One electron on the bare nuclei of C₄H₉NO (SMILES C=C(NC)OC)

The 15 nuclei of C₄H₉NO are fixed by this idealized Z-matrix, in bohr and degrees:
C1
C2 C1 2.55
N3 C2 2.6 C1 124
C4 N3 2.75 C2 126 C1 25
O5 C2 2.6 C1 125 N3 180
C6 O5 2.7 C2 119 C1 0
H7 C1 2.05 C2 121 N3 0
H8 C1 2.05 C2 123 N3 180
H9 N3 1.9 C2 110 C1 170
H10 C4 2.05 N3 111 C2 60
H11 C4 2.05 N3 111 C2 −60
H12 C4 2.05 N3 110 C2 180
H13 C6 2.05 O5 108 C2 180
H14 C6 2.05 O5 111 C2 −65
H15 C6 2.05 O5 111 C2 60
One nonrelativistic electron in ℝ³ has H = −½Δ − Σ Zᵢ/rᵢ in atomic units. We enclose the deepest levels of this ion, C₄H₉NO⁴⁷⁺.

Bounds are rounded outwards (lower ones down, upper ones up). Percentages come from the printed numbers.

Near a nucleus Z, the other 14 attract by Φ + U₁ + U₂ + …, where the multipole Uₗ has the angular mean square (Mₗrˡ)²/(2l+1), so M₁ is the field. Its 1s level should be near e = −Z²/2 − Φ. Distances are shown rounded, but all sums use them unrounded.
C1: Φ = 6/2.55 + 7/4.55 + 6/5.72 + 8/4.57 + 6/5.38 + 2×1/2.05 + 1/6.08 + 1/6.06 + 1/5.55 + 1/7.67 + 1/7.38 + 1/5.47 + 1/5.35 ≈ 9.929, so e ≈ −27.929. The fields, 0.92 from C2, 0.38 from O5, 0.34 from N3, 0.24 from H7 and 10 more, combine to M₁ = 1.61; M₂ = 0.500 and M₃ = 0.206.
C2: Φ = 6/2.55 + 7/2.6 + 6/4.77 + 8/2.6 + 6/4.57 + 1/4.01 + 1/4.05 + 1/3.71 + 2×1/5.40 + 1/6.41 + 1/6.24 + 1/5.22 + 1/5.15 ≈ 12.533, so e ≈ −30.533. The fields, 1.2 from O5, 1.0 from N3, 0.92 from C1, 0.29 from C6 and 10 more, combine to M₁ = 0.372; M₂ = 0.703 and M₃ = 0.372.
N3: Φ = 6/4.55 + 6/2.6 + 6/2.75 + 8/4.29 + 6/6.81 + 1/5.08 + 1/6.42 + 1/1.9 + 2×1/3.98 + 1/3.95 + 1/8.14 + 1/7.55 + 1/7.52 ≈ 10.580, so e ≈ −35.080. The fields, 0.89 from C2, 0.79 from C4, 0.44 from O5, 0.29 from C1 and 10 more, combine to M₁ = 1.16; M₂ = 0.561 and M₃ = 0.249.
C4: Φ = 6/5.72 + 6/4.77 + 7/2.75 + 8/6.87 + 6/9.24 + 1/5.25 + 1/7.75 + 1/3.95 + 3×1/2.05 + 1/10.7 + 1/9.63 + 1/9.90 ≈ 9.003, so e ≈ −27.003. The fields, 0.93 from N3, 0.26 from C2, 0.24 from H10, 0.24 from H11 and 10 more, combine to M₁ = 1.40; M₂ = 0.319 and M₃ = 0.229.
O5: Φ = 6/4.57 + 6/2.6 + 7/4.29 + 6/6.87 + 6/2.7 + 1/6.41 + 1/5.17 + 1/4.25 + 1/7.39 + 1/7.84 + 1/8.16 + 1/3.86 + 2×1/3.93 ≈ 10.088, so e ≈ −42.088. The fields, 0.89 from C2, 0.82 from C6, 0.38 from N3, 0.29 from C1 and 10 more, combine to M₁ = 1.38; M₂ = 0.568 and M₃ = 0.211.
C6: Φ = 6/5.38 + 6/4.57 + 7/6.81 + 6/9.24 + 8/2.7 + 1/7.43 + 1/4.88 + 1/6.94 + 1/9.55 + 1/9.95 + 1/10.7 + 3×1/2.05 ≈ 9.315, so e ≈ −27.315. The fields, 1.1 from O5, 0.29 from C2, 0.24 from H13, 0.24 from H14 and 10 more, combine to M₁ = 1.55; M₂ = 0.371 and M₃ = 0.250.

Cutting space into disjoint balls and their exterior, with Neumann conditions, lowers every level. For a nucleus alone in a ball of radius d, the slopes of hydrogen's regular s and p solutions at Zd give floors, in units of Z²: O (d = 0.7) has its first two levels above −0.503×64 and −0.181×64; N (d = 0.8) has its first two levels above −0.503×49 and −0.181×49; C (d = 0.8) has its first two levels above −0.509×36 and −0.193×36; H (d = 0.6) has no level under −2.557. In C2's ball the others attract by at most Σ Z/(distance − 0.8) ≈ 6/1.75 + 7/1.8 + 6/3.97 + 8/1.8 + 6/3.77 + 1/3.21 + 1/3.25 + 1/2.91 + 2×1/4.60 + 1/5.61 + 1/5.44 + 1/4.42 + 1/4.35, which rounds up to 17.1. The exterior's potential is harmonic, so it is lowest on some ball's surface. For each ball, here are that attraction, the floors under its first two levels, and the floor under the potential on its surface.
ball | others | first | second | surface
C1 | 12.9 | −31.3 | −19.9 | −20.4
C2 | 17.1 | −35.5 | −24.1 | −24.6
N3 | 14.1 | −38.8 | −23.0 | −22.9
C4 | 11.8 | −30.2 | −18.8 | −19.3
O5 | 12.7 | −44.9 | −24.3 | −24.2
C6 | 12.3 | −30.7 | −19.3 | −19.8
H9 (the worst H) | 14.8 | −17.4 | – | −16.5
So at most 6 levels lie under ρ = −24.6, set by C2's surface, and the ground energy is at least −44.9, against −1152 for the united atom.

With that count, Temple's lower bound lies about σ²/(−24.6 − e) under the energy of a trial function with variance σ². A plain 1s has σ² ≈ M₁²/Z² + 9M₂²/2Z⁴ + 45M₃²/Z⁶. The factor 1 + Σ Uₗ(1/(lZ²) + r/((l+1)Z)), over l ≤ L, cancels those multipoles and gains about 9M₁²/4Z⁴ + 15M₂²/2Z⁶ + 525M₃²/8Z⁸.
C1: σ² ≈ 1.61²/36 + 0.500²/288 + 0.206²/1037 ≈ 0.073, and with every remainder bounded it is at most 0.074, costing 0.074/3.33 = 0.022. Polarizing gains 0.0045 + 4.0×10⁻⁵ + 1.7×10⁻⁶, and leaves σ² ≤ 0.0016, 0.00027, 0.00021 for L = 1, 2, 3.
C2: σ² ≈ 0.372²/36 + 0.703²/288 + 0.372²/1037 ≈ 0.0057, and with every remainder bounded it is at most 0.0059, costing 0.0059/5.93 = 0.00099. Polarizing gains 0.00024 + 7.9×10⁻⁵ + 5.4×10⁻⁶, and leaves σ² ≤ 0.0020, 0.00018, 1.5×10⁻⁵ for L = 1, 2, 3.
N3: σ² ≈ 1.16²/49 + 0.561²/534 + 0.249²/2614 ≈ 0.028, and with every remainder bounded it is at most 0.029, costing 0.029/10.5 = 0.0028. Polarizing gains 0.0013 + 2.0×10⁻⁵ + 7.1×10⁻⁷, and leaves σ² ≤ 0.00069, 4.7×10⁻⁵, 1.7×10⁻⁵ for L = 1, 2, 3.
C4: σ² ≈ 1.40²/36 + 0.319²/288 + 0.229²/1037 ≈ 0.055, and with every remainder bounded it is at most 0.056, costing 0.056/2.40 = 0.023. Polarizing gains 0.0034 + 1.6×10⁻⁵ + 2.0×10⁻⁶, and leaves σ² ≤ 0.00081, 0.00020, 0.00013 for L = 1, 2, 3.
O5: σ² ≈ 1.38²/64 + 0.568²/910 + 0.211²/5825 ≈ 0.030, and with every remainder bounded it is at most 0.031, costing 0.031/17.5 = 0.0018. Polarizing gains 0.0010 + 9.2×10⁻⁶ + 1.7×10⁻⁷, and leaves σ² ≤ 0.00039, 1.9×10⁻⁵, 9.0×10⁻⁶ for L = 1, 2, 3.
C6: σ² ≈ 1.55²/36 + 0.371²/288 + 0.250²/1037 ≈ 0.067, and with every remainder bounded it is at most 0.068, costing 0.068/2.72 = 0.025. Polarizing gains 0.0042 + 2.2×10⁻⁵ + 2.4×10⁻⁶, and leaves σ² ≤ 0.0011, 0.00027, 0.00019 for L = 1, 2, 3.

Lehmann's method treats the 6 functions together: if (H−λ)(H−ρ) is negative on the span of m of them, m levels lie between λ and ρ. Terms between sites are bounded by Cauchy–Schwarz. This and Ritz's upper bounds take 1.0 s of interval arithmetic. The table has each level's enclosure without polarization, its widths before rounding as L grows, and the best enclosure.
level | near | L=0 | widths at L=1, 2, 3 | best | width/Φ
1 | O5 | [−42.0903, −42.0884] | 2×10⁻⁵, 1×10⁻⁶, 5×10⁻⁷ | [−42.0895430, −42.0895424] | 6×10⁻⁶%
2 | N3 | [−35.0830, −35.0802] | 7×10⁻⁵, 4×10⁻⁶, 1×10⁻⁶ | [−35.081569, −35.081566] | 3×10⁻⁵%
3 | C2 | [−30.53387, −30.53288] | 0.0003, 3×10⁻⁵, 3×10⁻⁶ | [−30.533213, −30.533209] | 3×10⁻⁵%
4 | C1 | [−27.952, −27.928] | 0.0005, 8×10⁻⁵, 6×10⁻⁵ | [−27.93347, −27.93340] | 0.0007%
5 | C6 | [−27.341, −27.315] | 0.0004, 9×10⁻⁵, 6×10⁻⁵ | [−27.31960, −27.31952] | 0.0009%
6 | C4 | [−27.026, −27.002] | 0.0003, 8×10⁻⁵, 5×10⁻⁵ | [−27.00606, −27.00600] | 0.0007%

The C levels spread over at least 3.52, from C2 up to C4. To more digits C1's e is in [−27.9288096, −27.9288095], so level 4 lies between 0.00459 and 0.00467 below it. The balls' −44.9 was 6.7% too low.